Weighted clusters for the spin-1/2 J–Q model on the bilayer kagome lattice, J = (1, 1), Q = 5

Spins 1/2 sit on the infinite bilayer kagome lattice. Its 2D cell has six sites (A1 to A6), and A2(0,1) is A2 shifted by (0,1) cells. Each cell's 15 bonds form two symmetry classes:
class 1, J₁ = 1: A1–A2, A1–A2(0,1), A1–A3, A1–A3(−1,1), A2–A3, A2–A3(−1,0), A4–A5, A4–A5(−1,1), A4–A6, A4–A6(0,1), A5–A6, A5–A6(1,0) (in a layer, making separate nets)
class 2, J₂ = 1: A1–A4, A2–A6, A3–A5 (rungs, making dimers)
H = Σ J Sᵢ·Sⱼ − Q Σ R counts each bond once, with Q = 5 and ħ = 1. Each cell has a term R on the rings A1–A2–A6–A4, A1–A2(0,1)–A6(0,1)–A4, A1–A3(−1,1)–A5(−1,1)–A4, A1–A3–A5–A4, A2–A3(−1,0)–A5(−1,0)–A6 and A2–A3–A5–A6. On a ring 1–2–3–4, R = Π₁₂Π₃₄ + Π₁₄Π₂₃, with the singlet projector Πᵢⱼ = 1/4 − Sᵢ·Sⱼ. Bound the ground-state energy per site, e.

Bounds are rounded outwards (lower ones down, upper ones up). Gaps and percentages come from the printed numbers.

Let c₁, c₂ be the means of ⟨S·S⟩ over each class and r that of ⟨R⟩ over the rings. Then e = 2c₁ + 0.5 c₂ − 5r. One bond has S·S = −3/4, 1/4 at total spin 0, 1, with levels −0.75, 0.25. R lies between 0 and 3/2. Term by term, e ≥ −(5/2) × 0.75 − 7.5 = −9.3750.

Any state bounds e from above. These repeat a unit along the given cell vectors, perhaps with commuting or disjoint gates on top, so that interval arithmetic can evaluate them on the infinite lattice.
optimized unit | repeated by | e ≤
six unentangled spins | (1,0) (0,1) | −2.375 + 10⁻⁶
one 12-site cluster | (1,0) (1,−2) | −6.7510
two 12-site clusters joined by three 4-site and two 3-site gates | (2,−2) (1,1) | −6.7806

For Anderson's cluster bound, spread one cell's total couplings, 12 for c₁, 3 for c₂ and −30 for r, over the matching terms in a cluster, to make an operator W. Averaged over its symmetry copies, ⟨W⟩ = 6e in the ground state, so e ≥ λ/6 for its lowest eigenvalue λ. The weights can be tuned, and other terms added with weights that cancel over equivalent places, since neither changes that average. These are six of 44 clusters tried with tuned weights, each the best trade-off of bound and simplicity in its size range, except V, picked as a weaker contrast:
I, a square with two of its ten neighbours: A1, A2, A6, A4, A3, A3(−1,1)
II, a class-1 triangle with five of its nine neighbours: A1, A2, A3, A6, A4, A5, A1(0,−1), A3(−1,0)
III, a class-2 bond with its eight neighbours: A1, A4, A2, A3, A5, A6, A2(0,1), A6(0,1), A3(−1,1), A5(−1,1)
IV, a class-1 bond with its seven neighbours and three further sites: A1, A2, A3, A5, A4, A6, A3(−1,0), A3(−1,1), A1(0,−1), A2(0,1), A5(−1,0), A5(−1,1)
V, a class-1 hexagon with six of its twelve neighbours: A1, A3, A2(1,0), A1(1,0), A3(0,1), A2(0,1), A4, A5, A4(1,0), A5(0,1), A6(1,0), A6(0,1)
VI, A1 with its five neighbours and ten further sites: A1, A4, A2, A3, A2(0,1), A3(−1,1), A2(1,0), A3(−1,0), A3(0,1), A2(−1,1), A1(1,0), A1(−1,0), A5, A6, A6(0,1), A5(−1,1)

The table has certified lower bounds on e, with the number of free weights in brackets. The gap is from a row's best bound to the best trial state's energy, relative to 6.1556, that state's depth below the infinite-temperature energy −0.625.
cluster | sites | bonds by class | equal weights | tuned weights | added pair terms | added four-site terms | gap | seconds
I | 6 | 5+2 | −8.1599 | −7.0210 (5) | −7.0124 (9) | −6.9903 (18) | 3.4% | <0.1
II | 8 | 9+3 | −7.2263 | −6.8445 (7) | −6.8428 (10) | −6.8421 (43) | 1.0% | 0.3
III | 10 | 12+5 | −7.0090 | −6.8413 (3) | −6.8413 (4) | −6.8412 (13) | 0.98% | 0.9
IV | 12 | 14+5 | −7.0080 | −6.8423 (11) | −6.8415 (26) | not run | 0.99% | 2
V | 12 | 12+6 | −7.1876 | none free | none free | none free | 6.6% | 0.1
VI | 16 | 20+5 | −7.1324 | −6.8413 (7) | −6.8412 (23) | not run | 0.98% | 46
On III, tuned weights close 73% of the gap from −7.0090, added pair terms none and added four-site terms 0.044%. The 10 sites of III beat the 12 of V by 0.3464.

Number the sites of II from 1 to 8. Each row's terms share its weight evenly.
for | terms | equal weight | mean in a ground state of that W | tuned weight
c₁ | 1–2, 2–3 | 8/3 | −0.128 | −2.06
c₁ | 1–3 | 4/3 | −0.128 | 1.09
c₁ | 2–7, 2–8 | 8/3 | 0.000 | 25.31
c₁ | 4–5, 4–6 | 8/3 | −0.128 | −14.16
c₁ | 5–6 | 4/3 | −0.128 | 0.69
c₁ | 7–8 | 4/3 | −0.750 | 1.13
c₂ | 1–5, 3–6 | 2 | −0.703 | −33.27
c₂ | 2–4 | 1 | −0.703 | 36.27
r | 1–2–4–5, 2–3–6–4 | −20 | 1.308 | −31.69
r | 1–3–6–5 | −10 | 1.308 | 1.69
Equal weights let c₁ be −0.750 on 7–8 but 0.000 on the equivalent 2–7. Tuning gives these two terms the weights 1.1 and 13, and both means become −0.064 in a mixture of the tuned W's lowest states. For total Sᶻ = 0, 1, 2, 3, 4, W's lowest levels are −41.0733, −41.0733, −41.0733, −38.8138, 3.7500. With these rounded weights, interval Cholesky factorization proves W ≥ −41.0733, so e ≥ −6.8456. The table's −6.8445 comes from a separate certificate, with the weights tuned to seven decimals.

The best lower bound is the table's entry for III with added four-site terms, whose certificate isn't printed. So −6.8412 ≤ e ≤ −6.7806, which is 4.4056 to 4.4662 below the unentangled state's −2.375. Diagonalizing 18 sites with periods (1,1) (1,−2) gives an uncertified −6.8389.
uncertified mean | optimum of cluster III | best trial state | difference × coefficient in e
c₁ | −0.0621 | −0.0438 | 0.0366
c₂ | −0.7302 | −0.7357 | −0.0028
r | 1.2704 | 1.2650 | 0.0270
The last column adds up to 0.0608, which differs from cluster III's gap of 0.0606 owing to rounding.

Retuning cluster III, without added terms, at other values of Q gives these bounds, beside its uncertified means:
Q | e ≥ | c₁ | c₂ | r
2 | −3.0405 | −0.08 | −0.72 | 1.26
3 | −4.3038 | −0.07 | −0.72 | 1.27
4 | −5.5716 | −0.07 | −0.73 | 1.27
6 | −8.1121 | −0.06 | −0.73 | 1.27
7 | −9.3835 | −0.06 | −0.73 | 1.27
9 | −11.9273 | −0.06 | −0.73 | 1.27
Used as a trial state at another Q, the original ground state has energy e + (−r)(Q − 5), which can't be below that row's bound. Since e ≤ −6.7806, Q = 9 gives r ≤ (−11.9273 + 6.7806)/(−4) ≤ 1.287 and Q = 2 gives r ≥ (−3.0405 + 6.7806)/3 ≥ 1.246.